Whole electrons as constraints: SiCl as its bond stretches, (11e, 8o)

The bond length is set to r = 2.09, 3, 3.6 and 4.2 Å. At each point H is the Coulomb Hamiltonian of 11 electrons in the 8 active orbitals of a ²B₁ CASSCF/cc-pVDZ solution, with 10 inner orbitals (6 a₁, 2 b₁, 2 b₂) kept full. This finite model is defined by its integrals in double precision, and its lower bounds say nothing about the continuum.

The active orbitals are rotated to diagonalize their Löwdin population on one side of the bond, A (Si), assigned to A if that exceeds ½, and made natural within each side. At 4.2 Å, A has orbitals 1, 2, 3 and 4 of these (C2v labels):
1 (a₁): Si 3sσ
2 (b₁): Si 3pπ
3 (a₁): Si 3pσ
4 (b₂): Si 3pπ
5 (b₁): Cl 3pπ
6 (a₁): Cl 3sσ
7 (b₂): Cl 3pπ
8 (a₁): Cl 3pσ

E(r) is H's lowest doublet eigenvalue, in millihartree (mEh) from −748.454 hartree, and the stretching energy is E(4.2 Å) − E(2.09 Å). Do the density-matrix lower bounds share out fractions of an electron, and what does it buy to forbid that?

Energy bounds are rounded outwards (lower ones down, upper ones up). The gaps and percentages that follow come from the printed numbers.

⟨H⟩ is linear in the one- and two-electron density matrices (the moments), so its minimum under conditions that every state obeys is a lower bound, here certified in interval arithmetic. The minimizing moments are called the optimum. With annihilators a, occupations n = a†a and their total N, ⟨B†B⟩ ≥ 0 for any linear combination B of monomials aa (D), a†a† (Q) or a†a (G). For aaa (T1) or a†aa (T2), the three-electron terms cancel in ⟨B†B + BB†⟩ ≥ 0. With S_z = S = 1/2, the sum rules are ⟨X(N↑ − 6)⟩ = ⟨X(N↓ − 5)⟩ = ⟨XS₊⟩ = 0 for X = 1 or a†a.

A count K, meaning a sum of occupations with integer coefficients, has integer eigenvalues, so ⟨(K − j)(K − j − 1)⟩ ≥ 0 for every whole j. This cut is linear in the moments. It says that if ⟨K⟩ has the fractional part f, then K's variance is at least f(1 − f), where G only asks for 0.

Full CI gives a numerically exact trial state Ψ, and a stretching energy of 123.115 mEh. Each lower bound below is followed by its gap to the trial energy, as a share of that. N_A counts the active electrons on A, and is listed by its mean and variance (rounded and uncertified).
r | E ≤ | N_A in Ψ | E ≥ by DQG | its N_A | E ≥ by DQG+T1+T2 | its N_A
2.09 Å | 0.364 | 3.878, 0.485 | −2.06 (2.0%) | 3.883, 0.481 | 0.318 (0.037%) | 3.878, 0.485
3 Å | 69.487 | 3.649, 0.291 | 66.25 (2.6%) | 3.657, 0.288 | 69.455 (0.026%) | 3.649, 0.291
3.6 Å | 110.008 | 3.810, 0.176 | 107.11 (2.4%) | 3.815, 0.172 | 109.988 (0.016%) | 3.810, 0.176
4.2 Å | 123.479 | 3.968, 0.036 | 120.73 (2.2%) | 3.968, 0.036 | 123.475 (0.0032%) | 3.968, 0.036
At 4.2 Å neither optimum clearly breaks the cut for N_A, but other counts can still be too sharp.

At 4.2 Å, Ψ has the leading weights |21102221⟩ 0.941, |21002222⟩ 0.033, |01122221⟩ 0.018, |11022221⟩ 0.0025 (digits are occupations), and the mean occupations 1.96, 1.00, 0.97, 0.04, 2.00, 2.00, 2.00, 1.03. The DQG optimum has 1.94, 1.00, 0.96, 0.06, 2.00, 2.00, 2.00, 1.04. A search over coefficients 0 and ±1 now adds, at first one at a time, cuts that are violated by over 0.001 (n with no arrow counts both spins). Each line describes the optimum under the cuts above it, only the first few are shown, and a sum marked ≈ was taken before rounding. From DQG, each line's cut is the best of up to six tried.

From DQG, where E ≥ 120.73:
K = n₁↓ + n₃ + n₄↑ + n₆↑ + n₈↓ has the mean 0.971 + 0.963 + 0.034 + 1.000 + 0.693 ≈ 3.660 and, from its terms' variances and covariances, the variance 0.028 + 0.042 + 0.032 + 0.000 + 0.213 + 2(0.001 − 0.028 + 0.000 + 0.003 − 0.004 + 0.000 − 0.014 + 0.000 − 0.014 + 0.000) ≈ 0.203, below 0.660×0.340 = 0.224 (in Ψ, 3.640 and 0.232). Imposing ⟨(K − 3)(K − 4)⟩ ≥ 0 gives E ≥ 120.86, with 4.7% of the gap closed.
K = n₁↓ + n₇↓ + n₈↓ − n₁↑ has the mean 1.690 and the variance 0.195, below 0.690×0.310 = 0.214 (in Ψ, 1.673 and 0.221). Imposing ⟨(K − 1)(K − 2)⟩ ≥ 0 gives E ≥ 121.14, with 15% of the gap closed so far.
K = n₁↑ + n₄↓ + n₆↑ + n₇↓ + n₈↑ has the mean 3.3509 and the variance 0.2189, below 0.3509×0.6491 = 0.2278 (in Ψ, 3.3603 and 0.2312). Imposing ⟨(K − 3)(K − 4)⟩ ≥ 0 gives E ≥ 121.18, with 16% of the gap closed so far.
K = n₁↓ + n₂ + n₄ has the mean 2.0311 and the variance 0.0226, below 0.0311×0.9689 = 0.0301 (in Ψ, 2.0220 and 0.0236). Imposing ⟨(K − 2)(K − 3)⟩ ≥ 0 gives E ≥ 121.20, with 17% of the gap closed so far.
K = n₁↑ + n₂↓ − n₁↓ − n₅↓ has the mean −0.8702 and the variance 0.1052, below 0.1298×0.8702 = 0.1130 (in Ψ, −0.8721 and 0.1142). Imposing ⟨K(K + 1)⟩ ≥ 0 gives E ≥ 121.22, with 18% of the gap closed so far.

At 3 Å, the orbitals are 1 [Si 3sσ, a₁], 2 [Si 3pπ, b₁], 3 [Si 3pσ, a₁], 4 [Si 3pπ, b₂], 5 [Cl 3sσ, a₁], 6 [Cl 3pπ, b₁], 7 [Cl 3pπ, b₂] and 8 [Cl 3pσ, a₁], with the first 4 on A. Ψ has the leading weights |21102221⟩ 0.513, |21002222⟩ 0.372, |21012212⟩ 0.048, |21202220⟩ 0.018, and the mean occupations 1.95, 1.02, 0.58, 0.10, 2.00, 1.98, 1.94, 1.43. The DQG optimum has 1.94, 1.02, 0.57, 0.12, 2.00, 1.98, 1.93, 1.44.

From DQG, where E ≥ 66.25:
K = n₁↓ + n₃↓ + n₅↓ + n₈↓ has the mean 2.9735 and the variance 0.0216, below 0.9735×0.0265 = 0.0258 (in Ψ, 2.9756 and 0.0244). Imposing ⟨(K − 2)(K − 3)⟩ ≥ 0 gives E ≥ 66.27, with 0.6% of the gap closed.
K = n₁↓ + n₄↓ + n₇↓ has the mean 1.9893 and the variance 0.0065, below 0.9893×0.0107 = 0.0106 (in Ψ, 1.9963 and 0.0047). Imposing ⟨(K − 1)(K − 2)⟩ ≥ 0 gives E ≥ 66.30, with 1.5% of the gap closed so far.

The lower bounds after up to 17 such cuts each (at most 12 a round), with the share of each gap that the cut for N_A alone closes, and that all of them close (– if the search found none violated by over 0.001 at the start, or there was no gap):
r | DQG and cuts | N_A alone | all cuts | DQG+T1+T2 and cuts | N_A alone | all cuts
2.09 Å | −2.05 (2.0%) | – | 0.4% | 0.318 (0.037%) | – | –
3 Å | 66.31 (2.6%) | – | 1.9% | 69.455 (0.026%) | – | –
3.6 Å | 107.35 (2.2%) | – | 8.3% | 109.988 (0.016%) | – | –
4.2 Å | 121.26 (1.8%) | – | 19% | 123.475 (0.0032%) | – | –

At 4.2 Å, DQG with cuts (73 s, the whole search included) is still looser than DQG+T1+T2 without (25 s). In this orbital space the stretching energy is at least 120.73 − 0.364 = 120.366 mEh by DQG, and at least 123.475 − 0.364 = 123.111 by DQG+T1+T2.